A particle in a convex hexagon

The vertices are A(0, 0), B(3, 1), C(5, 2), D(5, 3), E(3, 4) and F(2, 4). Bound the lowest eigenvalue λ of the continuum −∇² with hard walls.

Bounds are rounded outwards (lower ones down, upper ones up), and mean energies are rounded up. Gaps and errors come from the printed bounds.

Each side has a linear function d that vanishes on it, and a point's distance from it is d/|∇d|.

side | function | length | value at (3, 5/2) | length/distance
AB | d₁ = 3y − x | √10 | 9/2 | 20/9
BC | d₂ = 2y + 1 − x | √5 | 3 | 5/3
CD | d₃ = 5 − x | 1 | 2 | 1/2
DE | d₄ = 11 − x − 2y | √5 | 3 | 5/3
EF | d₅ = 4 − y | 1 | 3/2 | 2/3
FA | d₆ = 2x − y | 2√5 | 7/2 | 20/7

The area is S = 10.5, the perimeter P = 14.107, and the last column adds up to Q = 9.5794. As 5d₂ + 3d₄ + 4d₆ = 38, the inradius is R ≤ 38/(5√5 + 3√5 + 4√5) ≤ 1.417. With j = 2.4048255… the first zero of J₀, the classical inequalities for convex regions give:

name | inequality | bound
Hersch | λ ≥ (π/2R)² | 1.228
Makai | λ ≥ (πP/4S)² | 1.113
Faber–Krahn | λ ≥ πj²/S | 1.730
Pólya–Szegő | λ ≤ j²Q/2S | 2.639
Pólya | λ ≤ (πP/2S)² | 4.454

Next, |∇ψ|² = (∂yψ)² + (∂xψ)². The longest chords in these directions are (10/3)×(0, 1) (between F and (2, 2/3)) and 4×(1, 0) (between C and (1, 2)). On a chord t×v, the squared derivative along v costs at least π²/t², so λ ≥ π²(9/100 + 1/16) ≥ 1.505.

Barta's bound is the infimum of −∇²φ/φ for a positive φ. With φ = d₁^0.3 d₂^0.7 d₃^0.5 d₄^0.8 d₆ that ratio is

2.1/d₁² + 1.05/d₂² + 0.25/d₃² + 0.8/d₄² − 2.94/(d₁d₂) − 0.3/(d₁d₃) + 2.4/(d₁d₄) + 3/(d₁d₆) − 0.7/(d₂d₃) + 3.36/(d₂d₄) + 5.6/(d₂d₆) − 0.8/(d₃d₄) + 2/(d₃d₆).

Exact Bernstein coefficients on 15 triangles show it to be at least 1.42. At (3, 2.5), where d = (4.5, 3, 2, 3, 1.5, 3.5), it is 1.431. This bound is below Faber–Krahn's.

Crouzeix–Raviart elements prove λ₂ ≥ 4.31, so Temple's bound is mean − variance/(4.31 − mean). The trial states are d₁d₂d₃d₄d₅d₆ times a polynomial. The mean energy and variance below belong to the polynomial that is best for Temple, and Rayleigh's upper bound has its own.

degree | terms | mean | variance | Temple | Rayleigh | gap/Rayleigh | time
0 | 1 | 3.321 | 14.3 | no bound | 3.321 | – | 10 ms
1 | 3 | 2.456 | 4.0526 | 0.270 | 2.392 | 89% | 10 ms
2 | 6 | 2.394 | 3.48521 | 0.574 | 2.269 | 75% | 10 ms
4 | 15 | 2.3908 | 3.2354 | 0.704 | 2.196 | 68% | 20 ms
6 | 28 | 2.344 | 2.78 | 0.929 | 2.173 | 57% | 40 ms
8 | 45 | 2.311 | 2.362 | 1.129 | 2.1641 | 48% | 60 ms

Lehmann–Goerisch with 811 quintic finite-element functions gives 2.156151 ≤ λ ≤ 2.156153. Measured from the latter, Temple's error at degree 8 is about 130 times Rayleigh's. At B, with 171.9°, ψ grows as r^1.05, but these polynomials as r².